Two charged anyons with statistics parameter 2/5 in a trap, between two solvable couplings

Two anyons in a plane gain the phase exp(iπα), α = 2/5, on exchange, and their wavefunction vanishes at contact. They have H = ½(p₁² + p₂² + r₁² + r₂²) + V in oscillator units, with V = 12/r at distance r. E is the lowest level with relative angular momentum α and an unexcited centre of mass.

Bounds are rounded outwards (lower ones down, upper ones up), and λ's fraction of the way between the solvable couplings is rounded down. Relative errors come from the printed numbers.

Write the state as f(r) times the free r^(2/5) exp(−r²/4). On f, H = 12/5 + K + V, and means ⟨…⟩ have the weight r^(9/5) exp(−r²/2). Here Krᵏ = k rᵏ − k(k + 4/5) rᵏ⁻². With V = λ/r and ε = E − 12/5, f = Σcₖrᵏ needs k(k + 4/5)cₖ = λcₖ₋₁ + (k − 2 − ε)cₖ₋₂, with c₀ = 1.

To end at degree 5 the series needs ε = 5, and then c₁ = (5/9)λ, c₂ = −25/28 + (25/252)λ², c₃ = −(3925/14364)λ + (125/14364)λ³, c₄ = 125/896 − (5125/172368)λ² + (625/1378944)λ⁴, c₅ = (315325/13329792)λ − (8125/4998672)λ³ + (625/39989376)λ⁵ and c₆ = −625/182784 + (10674875/8157832704)λ² − (3125/61337088)λ⁴ + (3125/8157832704)λ⁶. The largest zero of c₆, λ ≈ 9.98020, gives the nodeless ground state f ≈ 1 + 5.545r + 8.989r² + 5.924r³ + 1.675r⁴ + 0.1678r⁵.

To end at degree 6 the series needs ε = 6, and then c₁ = (5/9)λ, c₂ = −15/14 + (25/252)λ², c₃ = −(2425/7182)λ + (125/14364)λ³, c₄ = 25/112 − (26375/689472)λ² + (625/1378944)λ⁴, c₅ = (23675/555408)λ − (44375/19994688)λ³ + (625/39989376)λ⁵, c₆ = −125/11424 + (5955125/2039458176)λ² − (78125/1019729088)λ⁴ + (3125/8157832704)λ⁶ and c₇ = −(5057875/5155297056)λ + (52406875/556772082048)λ³ − (134375/79538868864)λ⁵ + (15625/2227088328192)λ⁷. The largest zero of c₇, λ ≈ 12.8196, gives likewise f ≈ 1 + 7.122r + 15.23r² + 14.01r³ + 6.178r⁴ + 1.282r⁵ + 0.1000r⁶.

ε(λ) is concave, being a minimum of linear functions, and λ = 12 lies at least 0.71134 of the way from 9.98020 to 12.8196, so ε ≥ 5 + 0.71134 ≥ 5.7113. The two exact states, used as trial states, give the tangents 5 + 2.0198 × 0.36754 ≤ 5.7424 and 6 − 0.8196 × 0.33842 ≤ 5.7227, whose slopes are their means of 1/r. The chord can be rescaled. Give the first problem 0.3 of the relative kinetic energy and 0.243 of the trap, and the second the rest. They use 9.98020(0.3³ × 0.243)^¼ + 12.8196(0.7³ × 0.757)^¼ ≈ 11.9915 of λ, so ε ≥ (32/5)√(0.3 × 0.243) + (37/5)√(0.7 × 0.757) − 7/5 ≥ 5.7147.

At λ = 12 itself, take ε = 5.708, the best from a scan, and stop at degree 6, working with exact coefficients and rounding only for display:
f ≈ 1 + (20/3)r + 13.266r² + 11.211r³ + 4.4451r⁴ + 0.79242r⁵ + 0.046983r⁶
(K + V − 5.708)f ≈ 0.002758r⁵ + 0.01372r⁶.
Both are positive, so Barta gives ε ≥ 5.708.
With 5.873 and degree 5:
f ≈ 1 + (20/3)r + 13.237r² + 11.084r³ + 4.2573r⁴ + 0.66357r⁵
(K + V − 5.873)f ≈ −0.01106r⁴ − 0.5793r⁵.
Their signs differ everywhere, so the mean energy is lower and ε ≤ 5.873.

⟨Krᵏ⟩ = 0 and ⟨r⟩ = μ = √2 Γ(19/10)/Γ(7/5) ≈ 1.532963 give ⟨r²⟩ = 14/5, ⟨r³⟩ = (19/5)μ, ⟨r⁴⟩ = 336/25, ⟨r⁵⟩ = (551/25)μ, ⟨r⁶⟩ = 11424/125, ⟨r⁷⟩ = (21489/125)μ and ⟨r⁸⟩ = 502656/625, and so on. So Barta's unrounded f has ⟨f²⟩ ≈ 136891, mean 5.708 + 0.01163343 and variance 3.486×10⁻⁵. The series ends at degree 7 with one change of sign at λ ≈ 10.61, where the second level is therefore at least 7, and it rises with λ, so Temple subtracts 3.486×10⁻⁵/(7 − 5.71963343).

Against the estimate ε ≈ 5.71961374 from 14 powers:
method | ε | relative error
chord | ≥ 5.7113 | 0.15%
rescaled chord | ≥ 5.7147 | 0.086%
series of degree 6 | ≥ 5.708 | 0.20%
Temple | ≥ 5.7196062 | 0.00013%
better tangent | ≤ 5.7227 | 0.054%
series of degree 5 | ≤ 5.873 | 2.7%
mean of Barta's f | ≤ 5.719634 | 0.00035%
Hence 8.1196062 ≤ E ≤ 8.119634.